TM gap above band 1 of a square photonic crystal of square rods, with plane group p4mm

Light in the plane of an infinite crystal obeys −∇²E = (2πν)² εE, for the field perpendicular to the plane, where ν is 1 over the vacuum wavelength. The cell is spanned by perpendicular vectors of length 1. With centres in fractional coordinates, ε = 16 in a square of side 0.6 (parallel to the axes) centred at (1/2, 1/2); and ε = 2 elsewhere. Bound max ν₁(k) and min ν₂(k) over the Brillouin zone.

Bounds, including that on |k|, are rounded outwards (lower ones down, upper ones up). So are the percentages that bound gap/midgap, which come from the printed bounds on ν.

Wave vectors are listed in the reciprocal basis, so exp(2πi G·r) is periodic for integers G = (h, j), and |G|² = h² + j². The squares fill f = 0.6² ≈ 0.3600 of the cell. So ε has mean 7.040 and Fourier coefficients 14 × f F S, where F is the product of sin x/x at x = π × side × each Cartesian component of G, and S is the mean of exp(−2πi G·r) over the centres. These are the first few, with each entry calculated from unrounded values:

G | G² | F | S | coefficient
(1, 0) | 1 | 0.505 | −1 | −2.543
(1, 1) | 2 | 0.255 | 1 | 1.283
(2, 0) | 4 | −0.156 | 1 | −0.786
(2, 1) | 5 | −0.079 | −1 | 0.396
(2, 2) | 8 | 0.024 | 1 | 0.123
(3, 0) | 9 | −0.104 | −1 | 0.524
(3, 1) | 10 | −0.052 | 1 | −0.264

Write [g] for a function's matrix in the kept plane waves. Ritz's method, with [ε], gives upper bounds. By Cauchy–Schwarz, multiplication by a positive g is at least the operator that is [1/g]⁻¹ on those waves and 0 on the rest. Apply that to g = c − ε, with a constant c > 16. The omitted waves then decouple and see ε = c. So replacing [ε] by c − [1/g]⁻¹ gives lower bounds, so long as each omitted wave has |k + G|² ≥ cν².

For example, at k = (1/2, 0) keep the two waves with |k + G|² = 0.25, the next having 1.25. The better standing wave puts 0.3600 + 0.1816 of its square in the squares, so ν₁² ≤ 0.25/(0.5416×16 + 0.4584×2), or ν₁ ≤ 0.162. For ν = 0.153, c ≈ 53.40, and the replacement's larger eigenvalue is c − 1/(0.5416×0.026738 + 0.4584×0.019455) ≈ 10.66, at most |k|²/ν² ≈ 10.68. So ν₁ ≥ 0.153 there.

Symmetry and time reversal leave 1/8 of the zone, a triangle with corners Γ = (0, 0), X = (1/2, 0) and M = (1/2, 1/2). There |k| ≤ 0.7072, so c = (least omitted |G| − 0.7072)²/0.34², rounded down, serves up to ν = 0.34. Where a coarse search puts the edges:

waves | next G² | c | ν₁ at M | ν₂ at X | time
13 | 5 | 20.2 | [0.1832, 0.1918] | [0.198, 0.223] | 6 ms
45 | 16 | 93.7 | [0.19062, 0.19112] | [0.2189, 0.2207] | 9 ms
137 | 45 | 311 | [0.191004, 0.191082] | [0.22021, 0.22047] | 36 ms
349 | 113 | 851 | [0.191059, 0.191077] | [0.220383, 0.220440] | 0.3 s

With 349 waves, the symmetry points and corners have:

k | vacuum ν² | ν₁ | ν₂
Γ | 0, 1 (×4) | [0.000, 0.001] | [0.317, 0.318]
X | 1/4 (×2) | [0.155, 0.156] | [0.220, 0.221]
M | 1/2 (×4) | [0.191, 0.192] | [0.268, 0.269]

The quadratic form is convex in k. So on a triangle, the top Ritz value in the centre's lowest state is greatest at a corner, and bounds ν₁ from above. Five triangles give ν₁ ≤ 0.1969:

corners | its ν there
Γ, X, (1/4, 1/4) | 0.0243, 0.1806, 0.1287
(1/4, 1/4), X, (1/2, 1/4) | 0.1390, 0.1640, 0.1806
(1/4, 1/4), (1/2, 1/4), (3/8, 3/8) | 0.1357, 0.1819, 0.1762
(3/8, 3/8), (1/2, 1/4), (1/2, 3/8) | 0.1792, 0.1736, 0.1866
(3/8, 3/8), (1/2, 3/8), M | 0.1809, 0.1862, 0.1969

For ν₂, take the lower-bound form, replace it by its tangent in k at the centre, and add a large penalty, of rank one, on its own lowest state there. The least eigenvalue is then at most ν₂², and concave in k, so it's least at a corner. Five triangles give ν₂ ≥ 0.2011:

corners | its ν there
Γ, (1/4, 0), (1/4, 1/4) | 0.3123, 0.2697, 0.2689
(1/4, 0), (3/8, 1/8), (1/4, 1/4) | 0.2686, 0.2414, 0.2732
(1/4, 0), X, (3/8, 1/8) | 0.2668, 0.2037, 0.2421
(1/4, 1/4), X, (1/2, 1/4) | 0.2656, 0.2011, 0.2303
(1/4, 1/4), (1/2, 1/4), M | 0.2584, 0.2323, 0.2491

Now bisect the worst cell repeatedly, each half keeping its parent's bound if that is better.

triangles | max ν₁ ≤ | min ν₂ ≥ | gap/midgap ≥ | time
1 + 1 | 0.2410 | 0.1864 | not proved | 0.1 s
5 + 5 | 0.1969 | 0.2011 | 2.1% | 0.6 s
20 + 20 | 0.1911 | 0.2201 | 14.1% | 2.5 s
20 + 80 | 0.1911 | 0.2203 | 14.1% | 7.9 s

So 0.1911 < ν < 0.2203 has no TM mode. Conversely ν₁ ≥ 0.191059 at M and ν₂ ≤ 0.220440 at X, which encloses both edges and limits the ratio to 14.3%. Before rounding, the cutoff's uncertainty in those two levels makes up nearly all of the enclosures' combined width. Those two Ritz states hold 98% and 76% of their electric energy where ε = 16.

TE modes fill this gap: band 1 runs from 0 at Γ to above 0.273 at M.

With 145 waves and other sizes:

side | max ν₁ | min ν₂
0.51 | [0.202, 0.203] | [0.253, 0.254]
0.57 | [0.194, 0.195] | [0.230, 0.231]
0.63 | [0.188, 0.189] | [0.210, 0.211]
0.69 | [0.183, 0.184] | [0.191, 0.193]

Raising ε anywhere lowers every frequency, so 0.195 < ν < 0.21 stays free of TM modes even if each side errs independently by up to 0.03.